⁶¹Zn in the p3/2–f5/2–p1/2 shell model with a Gaussian force

⁶¹Zn is modelled as two protons and three neutrons outside an inert ⁵⁶Ni core, in the finite basis of the orbits 1p3/2, 0f5/2 and 1p1/2 at ε = 0, 0.8 and 1.1 MeV. They interact only through the force v exp(−r₁₂²/(0.8 b)²), for oscillator orbitals of length b, with v = −48, −32, 0 and 0 MeV in triplet-even, singlet-even, triplet-odd and singlet-odd states. Bound the ground-state energy E, the lowest of 1,935 levels.

Bounds are rounded outwards (lower ones down, upper ones up). Gaps come from the printed numbers, and each set of other percentages is rounded to sum to 100%, counting any unlisted rest.

Diagonal elements of the interaction V, in MeV:
p3/2–p3/2, J = 0…3: −1.25, −1.17, −0.37, −1.66
p3/2–f5/2, J = 1…4: −2.04, −0.96, −0.63, −0.96 (T = 0) and 0, −0.13, −0.05, −0.51 (T = 1)
p3/2–p1/2, J = 1, 2: −1.98, −1.66 (T = 0) and 0, −0.74 (T = 1)
f5/2–f5/2, J = 0…5: −1.15, −1.17, −0.38, −0.78, −0.16, −1.62
f5/2–p1/2, J = 2, 3: −0.59, −1.34 (T = 0) and −0.45, −0.04 (T = 1)
p1/2–p1/2, J = 0, 1: −0.63, −1.33
Between J = 0 pairs in p3/2, f5/2, p1/2, V ≈ [−1.25, −0.47, −0.89; −0.47, −1.15, −0.33; −0.89, −0.33, −0.63].

Average over all determinants of protons (p3/2)², neutrons (p3/2)³. Pair counts times means of the unrounded V, isospin 0 then 1, are 3.75·(−1.512) + 6.25·(−0.516) for p3/2–p3/2. With Σε = 0, this centroid gives E ≤ −8.89.

H is the sum over 10 pairs of V + (ε₁ + ε₂)/4, whose lowest eigenvalues, with their (J, T), are at least −2.799 (1, 0), −2.411 (1, 0), −1.995 (0, 1) and −1.707 (2, 0). So E ≥ 10·(−2.799) ≥ −27.99. By Sasaki's bound one pair state holds at most (5 − 1)/2 = 2 pairs, so filling the multiplets gives E ≥ 6·(−2.799) + 4·(−2.411) ≥ −26.44.

Minimizing ⟨H⟩ over two-body density matrices that obey necessary conditions gives a lower bound. Coupled to good angular momentum, the matrix has 63 entries, with ⟨T²⟩ ≥ 3/4. D, Q and G require ⟨O†O⟩ ≥ 0 for O = aa, a†a† and a†a, and T1 and T2 require ⟨O†O + OO†⟩ ≥ 0 for a†a†a† and a†a†a, in blocks labelled by the rank and isospin of O. Where a row's optimum clearly violates a block not yet imposed, one is named.
conditions | blocks, largest size | E ≥ | gap | violated eigenvalue | time
D | 10, 5 | −23.16 | 296% | G(1, 0): −1.0 | 30 ms
DQ | 20, 5 | −23.16 | 296% | G(1, 0): −1.0 | 40 ms
DG | 22, 8 | −14.83 | 65% | T2(3/2, 1/2): −0.081 | 70 ms
DQG | 32, 8 | −14.83 | 65% | T2(3/2, 1/2): −0.081 | 70 ms
+T1 | 45, 22 | −14.83 | 65% | T2(3/2, 1/2): −0.081 | 0.2 s
+T2 | 60, 66 | −14.06 | 44% | – | 0.8 s
From above, Hartree–Fock (0.1 s) gives −11.36 and diagonalization (1,935 states, 70 ms) gives −12.49. So −14.06 ≤ E ≤ −12.49 MeV, with the lower bound from the +T2 row, whose own certificate isn't printed. Gaps to that upper bound are shares of 3.60 MeV, the trial state's gain below the centroid.

In the trial state, the DQG certificate's squares make up its gap of 2.34 MeV (G 90%, D 10%). Of its 12 G blocks, these matter most. Listed, from unrounded values, are the lowest eigenvalue at the DQ optimum, the MeV lost if the block is dropped, its squares' value in the trial state, and the main transitions in its leading square.
block | eigenvalue | loss | value | transitions
(1, 0) | −1.01 | 2.6 | 0.64 | 64% f5/2→f5/2, 24% p3/2→p3/2, 8% p1/2→p1/2
(1, 1) | −0.31 | 0.25 | 1.15 | 28% p3/2→p3/2, 26% p1/2→p3/2, 23% f5/2→f5/2
(2, 0) | −0.41 | 0.23 | 0.10 | 41% f5/2→p1/2, 38% f5/2→p3/2, 12% p1/2→f5/2
(2, 1) | −0.13 | 0.11 | 0.12 | 38% f5/2→p1/2, 20% p1/2→p3/2, 19% f5/2→p3/2
(3, 0) | −0.43 | 0.048 | 0.07 | 61% f5/2→f5/2, 25% f5/2→p3/2, 10% f5/2→p1/2

The orbits' occupations (uncertified), and the number of pairs in the fullest J = 0 isotriplet, with I the total spin:
optimum | p3/2 | f5/2 | p1/2 | pairs | ⟨I²⟩
DQ | 3.09 | 0.82 | 1.09 | 6.00 | −50.8
DQG | 3.17 | 0.73 | 1.11 | 1.53 | 0.1
+T1 | 3.17 | 0.73 | 1.11 | 1.53 | 0.1
+T2 | 3.46 | 0.55 | 0.99 | 1.70 | 0.3
Hartree–Fock | 4.07 | 0.11 | 0.82 | 1.04 | 9.9
diagonalization | 3.99 | 0.19 | 0.82 | 1.38 | 3.8
The +T2 optimum is still no state, as an odd number of nucleons has ⟨I²⟩ ≥ 3/4.

The lowest level of each of these spins, with the same H, has these two lower bounds and upper bound:
I | DQG | +T2 | E ≤
1/2 | −14.81 | −14.04 | −12.21
3/2 | −14.69 | −13.89 | −12.49
5/2 | −14.44 | −13.56 | −12.08
7/2 | −14.01 | −13.07 | −10.79
9/2 | −13.38 | −12.40 | −11.09
11/2 | −12.53 | −11.56 | −9.03
13/2 | −11.47 | −10.53 | −9.14
These figures can't order I = 1/2, 5/2 or 7/2 against I = 3/2. Above the I = 3/2 level, I = 9/2 lies at 0.09 to 2.80, I = 13/2 lies at 1.96 to 4.75 and I = 11/2 lies at 0.93 to 4.86 MeV.